Electrons at fillings 1/5, 4/11 and 4/5 of a Landau level that is 90% n = 1 and 10% n = 0, with Yukawa repulsion

Spin-polarized electrons on the infinite plane are confined to a Landau level that is 90% n = 1 and 10% n = 0, with ν particles per flux quantum. Lengths are in magnetic lengths ℓ, and energies in e²/ℓ. The pair potential is v(r) = exp(−0.2r)/r, with transform v̂(k) = 2π/√(k² + 0.04). The level's form factor is F = 1 − (9/20)x, with x = k². We bound ε, the least interaction energy per particle less the uniform mean field, in this projected model.

Bounds are rounded outwards: lower ones and their terms down, and upper ones (the trial states' energies) up. Gaps and percentages come from the printed numbers.

The guiding centres Rⱼ have a structure factor s = ⟨|Σⱼ exp(ik·Rⱼ)|²⟩/N ≥ 0, averaged over angles and without the mean density's peak. Write x = k² and [f] = ∫s f exp(−x/2) dx. A particle has on average aₘ = 2ν − 2(−1)ᵐ + [Lₘ] ≥ 0 partners of relative angular momentum m, with Laguerre's Lₘ(x). The statistics make aₘ = 0 for even m. Pairs of holes can't be negative in number either, so aₘ ≥ 8 − 4/ν for odd m. With U = (1 − (9/20)x)² v̂/(4π), ε = ε₀ + [U]/2, where ε₀ = −½∫U exp(−x/2) dx = −0.361382, rounded down. Since s ≥ 0, any W ≤ U has [W] ≤ [U]. A certificate is a W whose moment the constraints bound from below. Interval arithmetic proves each inequality for all x > 0.

Those are the pair constraints. For three-fermion operators O, ⟨O†O + OO†⟩ ≥ 0 gives matrix conditions on the same unknowns. T2 is for a pair with odd m and a hole with angular momentum j about it, up to some m + j. Its diagonal is aₘ/4 + [ψ] ≥ 1, where ψ = 2(i!/(i + l)!) xˡ Lᵢ⁽ˡ⁾(x)² exp(−x/2), i = min(m, j) and l = |m − j|. T1 is for three particles, up to some total angular momentum, and starts with 3a₁ + a₃ ≥ 16 − 16/(3ν).

ν = 1/5.
W = 0.172L₀ + 0.065L₁ + 0.1L₂ + 0.019L₃ = 0.356 − 0.322x + 0.157x²/2 − 0.019x³/6 ≤ U

x | 0.5 | 1 | 1.8 | 4 | 7.6 | 10 | 15
U | 0.4087 | 0.1483 | 0.0133 | 0.1592 | 1.059 | 1.933 | 4.263
W | 0.2142 | 0.1093 | 0.0123 | 0.1213 | 1.053 | 1.819 | 2.501

So [W] = 0.376 − 0.712ν + 0.065a₁ + 0.019a₃, and ε ≥ −0.36139 + 0.11680 = −0.24459.

ν = 4/11. Use T2 for m = 1 and j = 2, with ψ = x(2 − x)² exp(−x/2). The optimum with pair constraints alone violates it, with a₁/4 + [ψ] = 0.737.
W = 0.098L₀ + 0.02355L₁ + 0.0723L₂ + 0.0062L₃ + 0.0198ψ = 0.20005 − 0.18675x + 0.0909x²/2 − 0.0062x³/6 + 0.0198ψ ≤ U

x | 0.5 | 1 | 2.6 | 4 | 6.5 | 10.1 | 15
U | 0.4087 | 0.1483 | 0.0089 | 0.1592 | 0.7245 | 1.973 | 4.263
W | 0.1353 | 0.0697 | 0.0086 | 0.1570 | 0.7237 | 1.970 | 4.165

So [W] ≥ 0.16367 + 0.0198(a₁/4 + [ψ] − 1) + 0.0062(3a₁ + a₃ − 4/3), and ε ≥ −0.36139 + 0.08183 = −0.27956.

ν = 4/5. Use the first certificate again.

So [W] = 0.0584 + 0.065(a₁ − 3) + 0.019(a₃ − 3), and ε ≥ −0.361382 + 0.029200 = −0.332182.

Upper bounds come from Hartree–Fock states. Uniform occupation gives νε₀, and each density wave adds its direct energy less its exchange. Laughlin's 1/p state has aₘ = 0 for m < p, so its energy is at most the largest that the constraints then allow.

State | ν = 1/5 | ν = 4/11 | ν = 4/5
uniform occupation | −0.0722 | −0.1314 | −0.28910
stripes | −0.1811 (period 5.2) | −0.2331 (period 4.7) | −0.31631 (period 5.2)
triangular Wigner crystal | −0.2128 | −0.2456 | −0.32425 (of holes)
triangular crystal of 2-particle bubbles | −0.1503 | −0.2363 | −0.30862 (of holes)
Laughlin fluid | −0.0744 (1/5) | – | –
triangular crystal of 3-particle bubbles | – | −0.2067 | –
domains of Laughlin's 1/3 and 2/3 | – | −0.0674 | –

Optimized lower bounds follow, first from the pair constraints up to a given m, and last with one group of them left out.

Constraints | ν = 1/5 | ν = 4/11 | ν = 4/5 | Time
s ≥ 0 alone | −0.3614 | −0.3614 | −0.36139 | –
m ≤ 1 | −0.3614 | −0.3614 | −0.36139 | 0.04 s
m ≤ 3 | −0.2433 | −0.2858 | −0.33186 | 0.05 s
m ≤ 5 | −0.2319 | −0.2846 | −0.32901 | 0.06 s
m ≤ 7 | −0.2303 | −0.2846 | −0.32860 | 0.06 s
m ≤ 11 | −0.2303 | −0.2830 | −0.32859 | 0.09 s
m ≤ 15 | −0.2300 | −0.2826 | −0.32854 | 0.1 s
m ≤ 19 | −0.2298 | −0.2824 | −0.32849 | 0.2 s
pairs and T1 to 15 | −0.2298 | −0.2804 | −0.32849 | 0.3 s
pairs and T2 to 4 | −0.2298 | −0.2799 | −0.32849 | 0.2 s
pairs and T2 to 10 | −0.2294 | −0.2699 | −0.32837 | 0.6 s
pairs and T1 to 15 and T2 to 16 | −0.2279 | −0.2677 | −0.32800 | 1.5 s
m ≤ 19 without the statistics' zeros | −0.2300 | −0.2850 | −0.32853 | –
m ≤ 19 without aₘ ≥ 0 | −0.2626 | −0.2828 | −0.32849 | –
m ≤ 19 without hole pairs | – | – | −0.33668 | –

With gaps relative to the best trial state's gain over uniform occupation:
At ν = 1/5, −0.2279 ≤ ε ≤ −0.2128 (11%); T1 and T2 close 11% of the gap that pairs leave.
At ν = 4/11, −0.2677 ≤ ε ≤ −0.2456 (19%); T1 and T2 close 40% of the gap that pairs leave.
At ν = 4/5, −0.32800 ≤ ε ≤ −0.32425 (11%); T1 and T2 close 12% of the gap that pairs leave.

The first amplitudes at the relaxations' optima are uncertified, and 0 means under 0.0005.

m | 1 | 3 | 5 | 7
pseudopotential Vₘ | 0.290 | 0.172 | 0.102 | 0.0721
ν = 1/5: aₘ with pair constraints | 0 | 0 | 0 | 0.83
with T1 and T2 | 0 | 0 | 0.31 | 1.21
in the best trial state | 0.01 | 0.17 | 0.71 | 1.38
ν = 4/11: aₘ with pair constraints | 0.36 | 0 | 5.12 | 1.45
with T1 and T2 | 0.23 | 1.44 | 2.56 | 1.49
in the best trial state | 0.41 | 1.70 | 2.13 | 1.38
ν = 4/5: aₘ with pair constraints | 3.00 | 3.00 | 3.00 | 3.21
with T1 and T2 | 3.00 | 3.00 | 3.08 | 3.30
in the best trial state | 3.00 | 3.04 | 3.18 | 3.35